A Delsarte–Yudin test of the tensor product of simplices with 7 and 7 vertices as a ground state of 1/r² on S³⁵

N = 49 classical particles lie on the unit sphere in ℝ³⁶, and r is the chord between two. The energy E sums 1/r² over all 1176 pairs, and E₀ is its minimum. The candidate is the tensor products of unit vectors to the vertices of regular simplices of 7 and 7 points.

Bounds are rounded outwards (lower ones down, upper ones up). Unlike other decimals, differences from a bound (also as percentages) use its printed value.

Inner products multiply. Changing a factor contributes −1/6 and −1/6 respectively, in 6 and 6 ways.

With t = x·y = 1 − r²/2, a pair has f(t) = 1/(2 − 2t). The zonal polynomials of S³⁵ are P₁ = t, P₂ = (36t² − 1)/35, P₃ = (38t³ − 3t)/35, … Decimals are calculated from unrounded values, and then rounded.
t | partners n | f | P₂ | P₃
−1/6 | 12 | 3/7 | 0 | 1/108
1/36 | 36 | 18/35 | −1/36 | −55/23328
So E/N = ½ Σ n f = 414/35. The candidate's structure factors S_k = 1 + Σ n P_k are S₁ = 0, S₂ = 0, S₃ = 665/648, so it's a 2-design. Any configuration's S_k are sums of squares, and for h = Σ c_k P_k,
2E/N = 49c₀ − h(1) + Σ n (f − h) + Σ_(k≥1) c_k S_k.
A bound needs h ≤ f and c₁, c₂, … ≥ 0.

Interpolating f at its own −1/6, −1/6, 1/36, 1/36 gives Newton coefficients 3/7, 18/49, 648/1715, 23328/60025, and h = 6168/12005 + (121158/228095) P₁ + (828/1715) P₂ + (11664/32585) P₃. It proves E₀/N ≥ 11.6448, and misses the candidate by (c₃S₃)/2 ≈ 0.184.

In an ideal 2-design, the 48 partners would have Σt = −1, Σt² = 13/36. Radau quadrature puts them at −1 and the root of 1692t + 23, that is at −1, −0.0136, with weights 0.35, 47.65. Let h touch f nearby. The divided differences of f at −1, 0, 0 are
order 0: 1/4, 1/2, 1/2
order 1: 1/4, 1/2
order 2: 1/4
Newton's products expand as
t + 1 = 1 + P₁
(t + 1)t = 1/36 + P₁ + (35/36) P₂
So h = 73/144 + (1/2) P₁ + (35/144) P₂. The slack f − h = (1/4)(t + 1)t²/(1 − t) is nonnegative on [−1, 1). Hence E₀/N ≥ (49c₀ − h(1))/2 = (49 × 73/144 − 5/4)/2, and
11.7951 ≤ E₀/N ≤ 11.8286.

These bounds differ by 0.0335, which is 6.3% of the 0.535 saved over random positions. Of the slack, 89.0% comes from t = −1/6 and 11.0% from t = 1/36. The candidate is not a ground state: numerical descent reaches a verified E/N ≤ 11.8164, which is below the candidate's E/N by 0.0122, or 36% of the gap. So 11.7951 ≤ E₀/N ≤ 11.8164.

Lower degrees give 11.755 (degree 1, contacts at −0.021).